Sums of squares for the gap of a qutrit chain with a matrix-product ground state

On an infinite chain with the states |0⟩, |1⟩, |2⟩, Ω has amplitudes ⋯A(s₁)A(s₂)⋯, where
A(0) = [[0,1], [−1,0]]
A(1) = [[2,0], [0,−2]]
A(2) = [[0,1], [1,0]]
In H = Σhᵢ, each h projects 2 adjacent sites on the kernel of their density matrix in Ω. Bound the bulk gap Δ.

All bounds are rounded outwards (lower ones down, upper ones up). The percentage width comes from the printed bounds, as does the factor after “at least”, which is rounded down.

The entries of A(s₁)A(s₂) give the 2-site states that occur in Ω:
(1,1): −|00⟩ + |02⟩ + 4|11⟩ − |20⟩ + |22⟩
(1,2): −2|01⟩ + 2|10⟩ + 2|12⟩ − 2|21⟩
(2,1): −2|01⟩ + 2|10⟩ − 2|12⟩ + 2|21⟩
(2,2): −|00⟩ − |02⟩ + 4|11⟩ + |20⟩ + |22⟩
They span 4 of 9 dimensions. Products of length 2 span all 2×2 matrices and 3 sites have exactly 4 zero-energy states. So on any longer stretch those differ only by their end indices, and Ω is the infinite chain's only one. The range of h, split into the parts P that it does not mix, is the orthogonal complement, spanned by these orthogonal vectors (squared norms in brackets):
P₁: φ₁ = |00⟩ + |22⟩ (2); φ₂ = 2|00⟩ + |11⟩ − 2|22⟩ (9)
P₂: φ₃ = |01⟩ + |10⟩ (2)
P₃: φ₄ = |02⟩ + |20⟩ (2)
P₄: φ₅ = |12⟩ + |21⟩ (2)

The transfer map E(X) = ΣA(s)XA(s)ᵀ is [[4,2], [2,4]] on X₁₁,X₂₂ and −4 on X₁₂ (likewise transposed). From (x + 4)²(x − 2)(x − 6) = 0 its top eigenvalue is λ = 6, with left eigenvector L = diag(1, 1) and right R = diag(1, 1). The next in modulus is −4, so the correlation length is 2.47.

Upper bound. Superpose, with phases zˣ = e^(ikx), the states in which site x has B in place of A, where B(0) = e₁₁, B(1) = e₁₂ − e₂₁, B(2) = 0 in matrix units eᵢⱼ. A term of H feels only the copies with B under it, and each φ contributes:
φ | N = ⟨φ|BA + zAB⟩ | tr(N†LNR)/‖φ‖²
φ₁ | e₁₂ − ze₂₁ | 1
φ₂ | 2ze₁₂ − 2e₂₁ | 8/9
φ₃ | (1+z)e₁₁ + (−1−z)e₂₂ | 2 + 2 cos k
φ₄ | e₁₂ + ze₂₁ | 1
φ₅ | (1−z)e₁₁ + (−1+z)e₂₂ | 2 − 2 cos k
The sum 62/9, over λ²tr(LR) = 72, is the energy per site: 31/324 at k = π. Copies 0,1,2,3 sites apart overlap by 1/4, −1/6, 1/9, −2/27, and the Fourier sum of all overlaps is the squared norm per site, 5/4. So Δ ≤ 31/405. The single mode Σₓe^(ikx)(Oₓ − ⟨O⟩)Ω with O = |1⟩⟨0| and k = π gives 17/135. Optimizing B on 1, 2, 3, 4, 5 sites (8, 24, 72, 216, 648 parameters, 1 s) gives Δ ≤ 0.0763, 0.0757, 0.0756, 0.0755, 0.0755 at k = π.

A short certificate, checked exactly, is M = 0.5{h₁,h₂} + 0.5{h₂,h₃} + {h₁,h₃} + ΣᵢΣ_P aᵢ(P) Pᵢ ≥ 0, where h = ΣP:
P | a₁, a₂, a₃ | 1 − Σa
P₁ | 0.25, 0.5, 0.22 | 0.03
P₂, P₄ | 0.2, 0.55, 0.22 | 0.03
P₃ | 0.3, 0.4, 0.27 | 0.03
The anticommutators have total weight 1 at each distance up to 2, as in H², and farther terms commute and have products ≥ 0. So the translates of M add up to at most H² − 0.03H, and Δ ≥ 0.03.

Lower bounds. Let εₘ be the least nonzero level of m consecutive terms with open ends. Terms more than 1 apart commute, so their products are ≥ 0, and ‖h‖ ≤ 1. Squaring the block and adding its translates, as Knabe did, then gives Δ ≥ (mεₘ − 1)/(m − 1), which no length below makes positive. Gosset and Mozgunov's weights j(m + 1 − j) on the terms give (35/32)(ε₅ − 1/7) at m = 5. More flexibly, a semidefinite program makes Σᵢⱼhᵢhⱼ/(m − |i − j|) − γΣhᵢ/m + Y⊗1 − 1⊗Y ≥ 0 on the block, where Y acts on the excited states of m − 1 terms, within each class of strings that they connect. Over all translates Y cancels and only distant products are missing, so H² ≥ γH and Δ ≥ γ.
m | largest matrix | εₘ ≥ | Gosset–Mozgunov | unknowns in Y | γ | seconds
2 | 7 | 1/2 | none | 6 | none | <0.01
3 | 21 | 0.3130 | 0.0180 | 78 | 0.0406 | 0.02
4 | 61 | 0.2266 | 0.0316 | 780 | 0.0583 | 0.3
5 | 183 | 0.1801 | 0.0407 | 7260 | 0.0671 | 54

What mattered at m = 4. Each version of that inequality is limited by a worst block state (uncertified), whose products at distance 0, 1, … add up to about the best γ, in units of its energy. With Y = 0 it has 14, 36, 36, 14% of its energy on successive terms (averaged over degenerate states), whereas Y forces equal shares.
version | % of its energy in the leading parts of h | products by distance | γ
Y = 0 | P₁: 28, P₂: 24, P₄: 24, P₃: 24 | 1.000, −1.032, 0.002, 0.0002 | none
no products beyond distance 1 | P₁: 34.3, P₃: 22.9, P₂: 21.4, P₄: 21.4 | 1.0000, −0.9535 | 0.0464
full | P₁: 29, P₂: 26, P₄: 26, P₃: 19 | 1.0000, −0.9427, 0.0010, 0.0001 | 0.0583
The best trial state puts 27, 28, 17, 28% of its energy in P₁, P₂, P₃, P₄ (averaged over 2 degenerate ones).

So 0.0671 ≤ Δ ≤ 0.0755, a width of 11% of the upper bound. The level ε₅ exceeds Δ by a factor of at least 2.3. A ring of 9 sites has gap 0.132 (uncertified), but these bounds are for the infinite chain.